A ring of 12 squares around 1/10 of a flux quantum

A B C D E
F ○ ○ ○ G
H I J K L

A flux f = 1/10 threads the hole ○, and the lettered unit squares are field-free, with Neumann walls. Bound the lowest eigenvalue λ₁ of the continuum magnetic Laplacian.

Bounds, including those on the difference between two levels, are rounded outwards (lower ones down, upper ones up). Gaps and that difference come from the printed bounds.

For an upper bound, let ψ have constant modulus, and let its phase change only across the strips from the hole to the outside: B, C, D, F, G, I, J and K of length 1. They add like resistors, to Σ1/length = 8, so λ₁ ≤ (π/5)²/(12×8) ≤ 0.00412.

From below, split ψ into its means on the squares and a remainder, which costs at least π². That gives 1/λ₁ ≤ 1/a + 1/π², where a is the lowest level of the squares' graph Laplacian, with the phase π/5 on HI. Less 0.00274, that matrix has these Gaussian pivots:

square | neighbours | diagonal | pivot
A | B F | 1.99726 | 1.997
B | A C | 1.99726 | 1.497
C | B D | 1.99726 | 1.329
D | C E | 1.99726 | 1.245
E | D G | 1.99726 | 1.194
F | A H | 1.99726 | 1.160
G | E L | 1.99726 | 1.135
H | F I | 1.99726 | 1.116
I | H J | 1.99726 | 1.101
J | I K | 1.99726 | 1.089
K | J L | 1.99726 | 1.079
L | G K | 1.99726 | 1.1×10⁻⁵

All 12 are positive, so a > 0.00274 and λ₁ ≥ 0.00273. On Crouzeix–Raviart triangles of diameter h:

h | edges | Liu's bound | linear Ritz | gap/Ritz | time
1 | 84 | 0.00299 | 0.00353 | 15% | 20 ms
1/2 | 312 | 0.00311 | 0.00334 | 6.9% | 30 ms
1/4 | 1200 | 0.003176 | 0.003262 | 2.6% | 60 ms
1/8 | 4704 | 0.003200 | 0.003235 | 1.1% | 0.2 s

Given Liu's bound on a higher level, Lehmann–Goerisch with quartic elements encloses two.

f | graph bound | given | λ₁ | λ₂ | strips' bound
1/12 | 0.00189 | λ₃ ≥ 0.374 | 0.002234 to 0.002235 | 0.2620 to 0.2621 | π²/3456 ≤ 0.00286
1/10 | 0.00273 | λ₃ ≥ 0.384 | 0.003216 to 0.003217 | 0.2535 to 0.2536 | π²/2400 ≤ 0.00412
1/6 | 0.00760 | λ₃ ≥ 0.429 | 0.008932 to 0.008933 | 0.2193 to 0.2194 | π²/864 ≤ 0.0115
1/4 | 0.0170 | λ₃ ≥ 0.489 | 0.02008 to 0.02009 | 0.1786 to 0.1787 | π²/384 ≤ 0.0258
1/3 | 0.0302 | λ₃ ≥ 0.554 | 0.03567 to 0.03568 | 0.1416 to 0.1417 | π²/216 ≤ 0.0457
5/12 | 0.0471 | λ₃ ≥ 0.622 | 0.05567 to 0.05568 | 0.1087 to 0.1088 | 25π²/3456 ≤ 0.0714
1/2 | 0.0676 | λ₃ ≥ 0.694 | 0.0800527 to 0.0800550 | 0.0800527 to 0.0800550 | π²/96 ≤ 0.103

At f = 1/2 they differ by at most 0.003%.